Building the Kantorovich potential of four electrons on 8 sites of a triangular lattice

A finite lattice model has four electrons, at most one per site. Along two unit vectors at 60°, the sites are A (2,0), B (1,1), C (2,1), D (3,1), E (0,2), F (1,2), G (2,2), H (3,2):

    A
   B C D
  E F G H

The Coulomb pair energy 120/r is rounded to w = 120, 69, 60, 45, 40 at squared distances r² = 1, 3, 4, 7, 9. The mean occupations are ρ = A 0.4, B 0.5, C 0.8, D 0.5, E 0.3, F 0.6, G 0.6, H 0.3. A plan is a mixture of configurations (lists of occupied sites) with these means, and V is the least mean repulsion of any plan. No quantum state with these occupations has less.

The pair energies are
    B   C   D   E   F   G   H
A 120 120  69  60  69  60  45
B     120  60 120 120  69  45
C         120  69 120 120  69
D              45  69 120 120
E                 120  60  40
F                     120  60
G                         120

Given any potential u on the sites, call a configuration's repulsion minus its sum of u its net energy. If c is the lowest of the 70 net energies, averaging gives V ≥ c + Σ u_i ρ_i. Start from u = 0. The lowest configuration is ADEH, so V ≥ c = 69 + 60 + 45 + 45 + 120 + 40 = 379.

If every lowest configuration has at most k electrons in a set S, but ρ(S) > k, raising u on S by δ gains δ(ρ(S) − k), until a fuller configuration ties. Each step scans many sets for an S with a large gain. It lists the configurations that are lowest, then one that ties with them soonest and its present net energy.
1. S = BCDFG has ρ = 3 but gets 1 from ADEH. ADEG has 2 there, at 414, so δ = 35. Now u = (0, 35, 35, 35, 0, 35, 35, 0), c = 344, V ≥ 449.
2. S = CFG has ρ = 2 but gets at most 1 from ADEG, ADEH. ADFG has 2 there, at 507 − 35 − 35 − 35 = 402, so δ = 58. Now u = (0, 35, 93, 35, 0, 93, 93, 0), c = 286, V ≥ 507.
3. S = BCD has ρ = 1.8 but gets 1 from ADEG, ADFG. BDFG has 2 there, at 558 − 35 − 35 − 93 − 93 = 302, so δ = 16. Now u = (0, 51, 109, 51, 0, 93, 93, 0), c = 270, V ≥ 519.8.
4. S = ABC has ρ = 1.7 but gets 1 from ADEG, ADFG, BDFG. ACFH has 2 there, at 483 − 109 − 93 = 281, so δ = 11. Now u = (11, 62, 120, 51, 0, 93, 93, 0), c = 259, V ≥ 527.5.
5. S = ABCD has ρ = 2.2 but gets 2 from ACFH, ADEG, ADFG, BCFH, BDFG. ABDG has 3 there, at 498 − 11 − 62 − 51 − 93 = 281, so δ = 22. Now u = (33, 84, 142, 73, 0, 93, 93, 0), c = 215, V ≥ 531.9.
6. S = CEFG has ρ = 2.3 but gets at most 2 from ABDG, ACFH, ADEG, ADFG, BCFH, BDFG. ACEG has 3 there, at 489 − 33 − 142 − 93 = 221, so δ = 6. Now u = (33, 84, 148, 73, 6, 99, 99, 0), c = 203, V ≥ 533.7.
7. S = CD has ρ = 1.3 but gets 1 from ACEG, ACFH, ADEG, ADFG, BCFH, BDFG. BCDF has 2 there, at 609 − 84 − 148 − 73 − 99 = 205, so δ = 2. Now u = (33, 84, 150, 75, 6, 99, 99, 0), c = 201, V ≥ 534.3.
8. S = CDEFGH has ρ = 3.1 but gets 3 from ACEG, ACFH, ADEG, ADFG, BCDF, BCDG, BCFH, BDFG. CDEG has 4 there, at 534 − 150 − 75 − 6 − 99 = 204, so δ = 3. Now u = (33, 84, 153, 78, 9, 102, 102, 3), c = 192, V ≥ 534.6.

The lowest configurations can now be mixed into ρ, and such a plan attains the bound:
probability | configuration | repulsion | sum of u
0.2 | ACEG | 120 + 60 + 60 + 69 + 120 + 60 = 489 | 297
0.2 | ACFH | 120 + 69 + 45 + 120 + 69 + 60 = 483 | 291
0.2 | BDFG | 60 + 120 + 69 + 69 + 120 + 120 = 558 | 366
0.1 | BCDF | 120 + 60 + 120 + 120 + 120 + 69 = 609 | 417
0.1 | BCDG | 120 + 60 + 69 + 120 + 120 + 120 = 609 | 417
0.1 | BCFH | 120 + 120 + 45 + 120 + 69 + 60 = 534 | 342
0.1 | CDEG | 120 + 69 + 120 + 45 + 120 + 60 = 534 | 342
Hence V = 0.2·489 + 0.2·483 + 0.2·558 + 0.1·609 + 0.1·609 + 0.1·534 + 0.1·534 = 534.6, which is 118.98 below the mean field, Σ_{i<j} w_ij ρ_i ρ_j = 653.58. Relative to that 118.98, the gap was 131% initially, 23% after step 2, 6.0% after step 4, 0.76% after step 6 and 0.25% after step 7.

A state with this density exceeds V by its mean net energy above c. The next configurations are ABDG (9 above), ACDF (9 above), BCGH (9 above), BDEG (9 above), CDEF (9 above) and ACEH (13 above). So any state with this density, quantum or classical, whose repulsion is at most 535.5 has at least 90% of its probability on the nine lowest ones.